Matching powers in a factorization for a sech-type well on the line

(a) A particle on the line has H = −d²/dx² + V with V = (13/2) sech²x − 8 sech⁴x − 4 sech⁶x (ħ²/2m = 1). E₀ is its lowest energy. Choose the factorization so as to cancel as much of V as possible. Does it give E₀ exactly?
(b) As in (a), with V = (31/4) sech²x − 8 sech⁴x − 4 sech⁶x.

Bounds are rounded outwards (lower ones down, upper ones up). Gaps and percentages come from the rounded numbers as printed.

(a) The ground state has no node, so work among even states. Put y = sech²x ∈ (0, 1], so that y′ = −2y tanh x, tanh²x = 1 − y and V = 13y/2 − 8y² − 4y³.

For real W(x), integrating ‖ψ′ + Wψ‖² by parts gives H = A†A + U, with A = d/dx + W and U = V + W′ − W². As A†A ≥ 0, E₀ ≥ inf U, and a number lies under U if the difference can be written with no negative term. Take W = (b + ay) tanh x, and cancel the coefficients in U of
  y³: a² − 4 = 0, take a = 2
  y²: −a² + 2ab + 3a − 8 = 4b − 6 = 0, so b = 3/2

With W = (3/2 + 2y) tanh x,
  W′ = 6y² − 5y/2 and W² = 9/4 + 15y/4 − 2y² − 4y³
  U = y/4 − 9/4
  U + 9/4 = y/4 ≥ 0
so E₀ ≥ −9/4 = −2.25, though not with equality, as U isn't constant.

It pays to cancel less. For W = (27/20 + 21y/10) tanh x,
  W′ = 63y²/10 − 57y/20 and W² = 729/400 + 1539y/400 − 63y²/50 − 441y³/100
  U = −729/400 − 79y/400 − 11y²/25 + 41y³/100
  U + 33/16 = 6/25 − 79y/400 − 11y²/25 + 41y³/100 = (y − 7/8)²(111/400 + 41y/100) + (141/5120 − 33y/1280) ≥ 0
so E₀ ≥ −33/16 > −2.063.

Upper bound. The mean energy of any trial state is at least E₀. The state ψ = (sech x)^a has ⟨yⁿ⁺¹⟩/⟨yⁿ⟩ = 2(a + n)/(2a + 2n + 1), and kinetic energy a²/(2a + 1). So ⟨H⟩ = a²/(2a + 1) + 13a/(2a + 1) − 32a(a + 1)/((2a + 1)(2a + 3)) − 32a(a + 1)(a + 2)/((2a + 1)(2a + 3)(2a + 5)), which has a minimum near a = 2.82, and a = 3 gives E₀ ≤ 9/7 + 39/7 − 128/21 − 640/231 = −464/231 < −2.008.

A more flexible state does better. Take ψ = (1 + 2y)φ with φ = (sech x)^(3/2), so that ψ′/φ = (−3/2 − 7y) tanh x. Averaging over the normalized φ², ⟨yⁿ⁺¹⟩/⟨yⁿ⟩ = (2n + 3)/(2(n + 2)), so ⟨y⟩ = 3/4, ⟨y²⟩ = 5/8, ⟨y³⟩ = 35/64, ⟨y⁴⟩ = 63/128 and ⟨y⁵⟩ = 231/512. Then
  norm = ⟨1 + 4y + 4y²⟩ = 1 + 3 + 5/2 = 13/2
  kinetic = ⟨9/4 + 75y/4 + 28y² − 49y³⟩ = 9/4 + 225/16 + 35/2 − 1715/64 = 449/64
  potential = ⟨13y/2 + 18y² − 10y³ − 48y⁴ − 16y⁵⟩ = 39/8 + 45/4 − 175/32 − 189/8 − 231/32 = −323/16
and E₀ ≤ (449/64 − 323/16)/(13/2) = −843/416 < −2.026.

So −2.063 ≤ E₀ ≤ −2.026, a gap of 1.8% of the binding energy. Numerically (uncertified) E₀ ≈ −2.0390. On the same scale the lower bounds −2.250 and −2.063 miss it by 10% and 1.2%, and the upper bounds −2.008 and −2.026 by 1.5% and 0.64%.

(b) Put y = sech²x ∈ (0, 1], so that y′ = −2y tanh x, tanh²x = 1 − y and V = 31y/4 − 8y² − 4y³.

Take W = (b + ay) tanh x, and cancel the coefficients in U of
  y³: a² − 4 = 0, take a = 2
  y²: −a² + 2ab + 3a − 8 = 4b − 6 = 0, so b = 3/2

With W = (3/2 + 2y) tanh x,
  W′ = 6y² − 5y/2 and W² = 9/4 + 15y/4 − 2y² − 4y³
  U = 3y/2 − 9/4
  U + 9/4 = 3y/2 ≥ 0
so E₀ ≥ −9/4 = −2.25, though not with equality, as U isn't constant.

It pays to cancel less. For W = 3y tanh x,
  W′ = 9y² − 6y and W² = 9y² − 9y³
  U = 7y/4 − 8y² + 5y³
  U + 4/3 = 4/3 + 7y/4 − 8y² + 5y³ = (y − 9/10)²(1 + 5y) + (157/300 − y/2) ≥ 0
so E₀ ≥ −4/3 > −1.334.

Upper bound. The state ψ = (sech x)^a has ⟨yⁿ⁺¹⟩/⟨yⁿ⟩ = 2(a + n)/(2a + 2n + 1), and kinetic energy a²/(2a + 1). So ⟨H⟩ = a²/(2a + 1) + 31a/(2(2a + 1)) − 32a(a + 1)/((2a + 1)(2a + 3)) − 32a(a + 1)(a + 2)/((2a + 1)(2a + 3)(2a + 5)), which has a minimum near a = 2.54, and a = 5/2 gives E₀ ≤ 25/24 + 155/24 − 35/6 − 21/8 = −23/24 < −0.958.

A more flexible state does better. Take ψ = (1 + 3y)φ with φ = sech x, so that ψ′/φ = (−1 − 9y) tanh x. Averaging over the normalized φ², ⟨yⁿ⁺¹⟩/⟨yⁿ⟩ = 2(n + 1)/(2n + 3), so ⟨y⟩ = 2/3, ⟨y²⟩ = 8/15, ⟨y³⟩ = 16/35, ⟨y⁴⟩ = 128/315 and ⟨y⁵⟩ = 256/693. Then
  norm = ⟨1 + 6y + 9y²⟩ = 1 + 4 + 24/5 = 49/5
  kinetic = ⟨1 + 17y + 63y² − 81y³⟩ = 1 + 34/3 + 168/5 − 1296/35 = 187/21
  potential = ⟨31y/4 + 77y²/2 + 71y³/4 − 96y⁴ − 36y⁵⟩ = 31/6 + 308/15 + 284/35 − 4096/105 − 1024/77 = −6103/330
and E₀ ≤ (187/21 − 6103/330)/(49/5) < −0.978.

So −1.334 ≤ E₀ ≤ −0.978, a gap of 36% of the binding energy. Numerically (uncertified) E₀ ≈ −0.9976. On the same scale the lower bounds −2.250 and −1.334 miss it by 126% and 34%, and the upper bounds −0.958 and −0.978 by 4.0% and 2.0%.